Size consistency of a 2-RDM bound: 4 electrons in 4 orbitals of [HC≡C···CH₃···SH]⁻ with C1 2.21 Å from C5 and 2.04 Å from S, far from 3 electrons in 3 orbitals of the radical [CH2]C#CC with its C2–C3–C4 angle at 180°

A. The reacting complex [HC≡C···CH₃···SH]⁻, with C1 2.21 Å from C5 and 2.04 Å from S, in a straight line. Bond lengths in Å: C1–H4 1.08. We keep 4 electrons in 4 localized RHF/6-31G* orbitals, and freeze the other 36. Filled in the mean field: 1 = σ(C1–H4), 2 = sp(C5). Empty: 3 = σ*(C1–S), 4 = σ*(C1–H4).

B. The radical C₄H₅ (SMILES [CH2]C#CC, with its heavy atoms numbered from the left), with its C2–C3–C4 angle set to 180°. Bond lengths in Å: C2–C3 1.22. We keep 3 electrons in 3 atom-centred combinations of ROHF/cc-pVDZ orbitals of the doublet, and freeze the other 26. They are 5 = p(C1), 6 = p(C2), 7 = p(C3).

H = Σ h_pq E_pq + ½ Σ (pq|rs)(E_pq E_rs − δ_qr E_ps), where E_pq = a_p†a_q + b_p†b_q, and a and b annihilate up and down electrons. Our bounds are for this finite model, defined by these rounded integrals, with h_pq = h_qp, (pq|rs) = (qp|rs) = (rs|pq) and all others zero. All energies are in millihartree.
h11 = −1821, h22 = −1405, h33 = −942, h44 = −890, h55 = −880, h66 = −999, h77 = −850, h12 = −54, h13 = 53, h14 = −42, h23 = −15, h24 = −15, h34 = 29, h56 = −145, h57 = 30, h67 = −187
(11|11) = 713, (11|22) = 291, (11|33) = 441, (11|44) = 646, (22|22) = 604, (22|33) = 308, (22|44) = 279, (33|33) = 504, (33|44) = 430, (44|44) = 640, (55|55) = 570, (55|66) = 325, (55|77) = 195, (66|66) = 643, (66|77) = 358, (77|77) = 615
(12|12) = 5, (13|13) = 29, (14|14) = 157, (23|23) = 49, (24|24) = 2, (34|34) = 25, (56|56) = 5, (57|57) = 1, (67|67) = 7
(11|12) = −11, (11|13) = −2, (11|14) = 5, (11|23) = −46, (11|24) = 5, (11|34) = −4, (22|12) = 14, (22|13) = −24, (22|14) = 19, (22|23) = 96, (22|24) = 6, (22|34) = −18, (33|12) = −3, (33|13) = 3, (33|14) = 101, (33|23) = −48, (33|24) = 2, (33|34) = −2, (44|12) = −9, (44|13) = −2, (44|14) = −20, (44|23) = −44, (44|24) = 6, (44|34) = −6, (55|56) = −2, (55|57) = 10, (55|67) = −9, (66|56) = −8, (66|57) = 1, (66|67) = −12, (77|56) = −10, (77|57) = 10, (77|67) = −9
(12|13) = −9, (12|23) = 3, (12|24) = 2, (12|34) = −7, (13|23) = −4, (13|24) = −6, (13|34) = 25, (14|23) = −20, (14|24) = −5, (14|34) = −2, (23|34) = −2, (24|34) = −6, (56|57) = −1, (56|67) = −1, (57|67) = −1

A and B are so far apart that they don't interact, but we treat them as one system, with one electron removed, so N = 6. Does the error of a lower bound add over the two, and how cheaply can we bound the energy E of the lowest singlet to within 0.4, using no density matrix that covers a whole molecule? The variational 2-RDM (two-electron reduced density matrix) lower bound, or bootstrap, is a semidefinite program. Its unknowns are the one- and two-body moments (expectation values), and it minimizes ⟨H⟩ under conditions that the true state meets. The moments that it finds, the minimizer, need not be those of any state. They can be taken real, and averaged over spin rotations, the changes of orbitals' signs that leave H unchanged and a common phase of A's orbitals. We start with the sum rules ⟨N⟩ = 6, ⟨E_pq N⟩ = 6⟨E_pq⟩ and ⟨S²⟩ = 0, and with ⟨O†O⟩ ≥ 0 for every O that removes two electrons (the P condition), adds two (Q) or moves one (G). At each step we try further conditions, going on to larger ones, up to a limit, if none gains much. We shortlist them by their results, and from that list keep the cheapest that meets the target, or else the cheapest that gains at least nine tenths as much as the best.

For orbital 1, say, α1 = a1†a1, β1 = b1†b1, α1′ = 1 − α1, n1 = E11, q1 = n1 − 1, S1 is its spin, and s1 projects on single occupation. A configuration lists the number of electrons in each orbital. The upper bound comes from a trial state, here the lowest singlet eigenvector, at −6011.234. Its main configurations, with their weights rounded down, are 2100111 54.8%, 2100120 13.7%, 2100102 10.5%, 2100201 6.2%, 2100021 5.5%, 2100210 2.3%. Numbers are computed in floating point unless they are called proved. Proved bounds are rounded outwards. Unproved energies and gains can be off by 1 in their last digit, as we round them so that they add up. Working uses the printed numbers, an expectation value given without working uses the unrounded moments, and a 0 may be a small number rounded.

The best way to share the electrons is A with 3 electrons and spin ½, at −3795.028, and B with 3 electrons and spin ½, at −2216.206. On each alone, P, Q and G leave gaps of 0.353 and 1.200, which add up to 1.553. H has no terms that link A and B, so equally good minimizers can differ in the moments that do, and a difference or violation there may cost no energy.

Step 1. P, Q and G give −6021.108, which leaves a gap of 9.874. We show a few of the moments, rounded, in units of 10⁻⁴. We mostly pick ones that differ a lot from the trial state's, or that a test below depends on.
moment | meaning | trial state | minimizer
q2 | excess electrons in sp(C5) of A | 47 | 1512
q5 | excess electrons in p(C1) of B | 139 | −481
q7 | excess electrons in p(C3) of B | −406 | −1015
s2 | sp(C5) of A singly occupied | 9615 | 8175
S5·S6 | spin correlation of p(C1) of B and p(C2) of B | −1987 | −2141
S5·S7 | spin correlation of p(C1) of B and p(C3) of B | 1284 | 898
E41² | a pair from σ(C1–H4) of A to σ*(C1–H4) of A | −1664 | −1991
Against the trial state, the minimizer changes the terms of H that move no electrons by −16.46. Among the others, it saves most on moving a pair from σ(C1–H4) of A to σ*(C1–H4) of A (−5.13), then an electron from p(C1) of B to p(C2) of B (−4.23), then a pair from σ(C1–H4) of A to σ*(C1–S) of A (−1.98).

From the trial state to the minimizer, A's mean number of electrons goes 3.0000 → 3.1411, its variance 0.0000 → 0.0450 and its squared spin 0.7500 → 0.6366. A's energy changes by −35.225, and B's by +25.351.

At each step we separately build a bound on each molecule's own energy, and may reserve a numbered test for one of them, even if other kinds of test promise more. To find the other numbered tests, we scan thousands of simple inequalities at the minimizer, and pick a few that it breaks, favouring short ones with a large estimated gain.

(1) X = α5 + α6 + α7 − 1 takes integer values, so X(X − 1) ≥ 0.
⟨½X(X − 1)⟩ = ⟨1 − α5 − α6 − α7 + α5α6 + α5α7 + α6α7⟩ = 10000 − 4760 − 5042 − 4492 + 1331 + 2398 + 457 = −108, which is impossible. The trial state gives 0.

(2) X = −q5 − q6 − q7, or 3 less the electrons in molecule B, takes integer values, so X² ≥ X.
⟨X⟩ = ⟨−q5 − q6 − q7⟩ = −(−481) − 85 − (−1015) = 1411
⟨X²⟩ = ⟨3 − s5 − s6 − s7 + 2 q5q6 + 2 q5q7 + 2 q6q7⟩ = 30000 − 8071 − 6315 − 6952 + 2(−1425) + 2(−109) + 2(−2472) = 650
⟨½X(X − 1)⟩ = ½(650) − ½(1411) = −380.5, which is impossible. The trial state gives 0.

(3) Let F be the part of H on molecule B.
Diagonalizing it for each number of electrons and spin that can occur there, and rounding down to eighths, shows that F is at least: (0, 0) 0, (1, ½) −1166.625, (2, 0) −1917, (2, 1) −1801.25, (3, ½) −2216.25, (3, 3/2) −1864, (4, 0) −2116.25, (4, 1) −1814.25, (5, ½) −1368.875, (6, 0) −144.
With X = n5 + n6 + n7 − 3, it follows that F ≥ L = −2216.25 − 299 X. This is a subsystem constraint.
As plain numbers, the minimizer has ⟨F⟩ = −2190.85 and ⟨X⟩ = −0.1411, so ⟨F − L⟩ = −2190.85 + 2216.25 + 299(−0.1411) ≈ −16.79, which is impossible. The trial state gives 0.04.

Erdahl's T1 condition is ⟨O†O + OO†⟩ ≥ 0 for any sum O of products of three annihilators. The three-body terms cancel. T2 is like T1, but for products of a creator followed by two annihilators. Braces limit O to some orbitals. Three sets in braces give the orbitals for each of O's three factors. We can ask that a few orbitals have a positive reduced density matrix, with only the electron numbers and spins that the other orbitals can complete. Its higher moments are new unknowns, shared with any other condition on those orbitals.
A condition's cost is its number of Lagrange multipliers: one for an equation or inequality, and r(r + 1)/2 for each spin block with r rows, which makes 3724 for P, Q and G. Its least eigenvalue is that of its matrix at the current minimizer, in the moments' units, with a row for each distinct product of operators. Its gain is the rise in the bound when we add it and solve again. A density matrix has a row for each allowed state. Higher moments are chosen to make the least eigenvalue as large as possible, even where kept conditions share them.
We usually include T1 or T2 on one whole molecule, drawn at random. To search for good orbitals for another condition, we estimate the gains of many choices, solve with up to three of the most promising, and list the best. Other candidates may just take the orbitals of a numbered test. In all we solve with 14 conditions, and list 10.
condition | cost | least eigenvalue | gain
(3) alone | 1 | – | 9.074
(2) alone | 1 | – | 7.746
T1 on {6}{5,6}{5,7} | 16 | −108 | 6.292
(1) for every choice of orbitals | 35 | – | 4.851
(2) for every choice of orbitals | 35 | – | 7.746
T1 on {5,6,7} | 37 | −214 | 8.178
density matrix of {2,3,4} | 105 | −5.8 | 2.381
T1 on {2,5,6,7} | 220 | −214 | 8.193
density matrices of {1,3,4}, {2,3,4} and {4,5,7} | 315 | −7.3 | 2.880
T2 on {4,5,6,7}†{5,7}{5,6,7} | 606 | −125 | 3.522
We keep (3) alone, and the gap falls to 0.800.

Step 2.
moment | meaning | trial state | minimizer
S2·S6 | spin correlation of sp(C5) of A and p(C2) of B | 928 | 727
S2·S7 | spin correlation of sp(C5) of A and p(C3) of B | −2802 | −2450
S6·S7 | spin correlation of p(C2) of B and p(C3) of B | −3629 | −3832
E76 | an electron from p(C2) of B to p(C3) of B | 7919 | 7988
E65E76 | electrons from p(C1) of B to p(C2) of B and from p(C2) of B to p(C3) of B | 3567 | 4016

A's mean number of electrons goes 3.0000 → 3.0052, its variance 0.0000 → 0.0015 and its squared spin 0.7500 → 0.7425. A's energy changes by −2.296, and B's by +1.496.

(4) This tests the amplitude for moving an electron from p(C1) of B to p(C3) of B with the T1 operators u = a5b5a6, v = a6a7b7 and w = a5b6a7, writing (u,v) for ⟨u†v + vu†⟩.
(u,u) = ⟨α5β5α6 + α5′β5′α6′⟩ = ⟨1 − α5 − β5 − α6 + α5β5 + α5α6 + β5α6⟩ = 10000 − 5063 − 5063 − 5111 + 876 + 1724 + 2898 = 261
(v,v) = ⟨α6α7β7 + α6′α7′β7′⟩ = ⟨1 − α6 − α7 − β7 + α6α7 + α6β7 + α7β7⟩ = 10000 − 5111 − 4801 − 4801 + 561 + 3116 + 1298 = 262
(w,w) = ⟨α5β6α7 + α5′β6′α7′⟩ = ⟨1 − α5 − β6 − α7 + α5β6 + α5α7 + β6α7⟩ = 10000 − 5063 − 5111 − 4801 + 2898 + 2678 + 3116 = 3717
(u,v) = ⟨a7†b7†b5a5⟩ = −268
(u,w) = ⟨a7†b6†b5a6⟩ = 1057
(v,w) = ⟨−a6†b7†b6a5⟩ = −1057
For O = 2u − 2v − w, (O,O) = 4(261) + 4(262) + 3717 − 8(−268) − 4(1057) + 4(−1057) = −503, which is impossible. The trial state gives 9.3.

(5) X = β5 + β6 + β7 − α2 − α3 takes integer values, so X(X − 1) ≥ 0.
⟨½X(X − 1)⟩ = ⟨α2 + α3 + α2α3 − α2β5 − α2β6 − α2β7 − α3β5 − α3β6 − α3β7 + β5β6 + β5β7 + β6β7⟩ = −10, which is impossible. The trial state gives 0.1.

We solve with 13 conditions, and list 8.
condition | cost | least eigenvalue | gain
(5) alone | 1 | – | 0.117
T1 on {6}{5,7}{5,7} | 11 | −78 | 0.020
T1 on {1,3,4} | 37 | −2.2 | 0.097
T2 on {1,3}†{4}{1,3} | 46 | −5.8 | 0.227
(4) for every choice of orbitals | 105 | – | 0.002
density matrix of {1,3,4} | 105 | −0.77 | 0.370
T1 on {1,6}{1,2,5}{4,5,7} | 587 | −46 | 0.193
T2 on {1,2,3,4} | 2380 | −17 | 0.647
We keep T2 on {1,2,3,4}, and the gap falls to 0.153.

In place of our additions, the density matrices of {1,2,3,4} and {5,6,7} would treat each molecule exactly, cost 1007 and leave 0.000. Since H conserves A's number of electrons, we could also fix it with further sum rules, and take the least of the bounds for all possible numbers. For those nearest the trial state's, P, Q and G alone then give −5147.768 for 2, −6013.041 for 3 and −5915.660 for 4.

T2′ extends T2 by letting each of its two squares add its own single annihilators, on any of the same orbitals, to O.
Our two additions cost 2381, and meet the target. Leaving out each addition in turn would lose 8.823 and 0.647. For comparison, P, Q and G would leave 0.390 with all of T1 at a cost of 6958, or 0.585 with all of T2′ at a cost of 74781.

For the conditions that we kept, the Lagrange multipliers write H as a constant plus terms with nonnegative expectation values (a sum-of-squares certificate, too long to print). Rounding them and the trial state, checking in exact arithmetic and rounding the result outwards proves −6011.387 ≤ E ≤ −6011.233.
Evaluating the certificate in the trial state shows where the remaining gap is, rounded so as to add up: 0.003 in P, 0.034 in Q, 0.034 in G, 0.044 in (3) and 0.038 in T2 on {1,2,3,4}.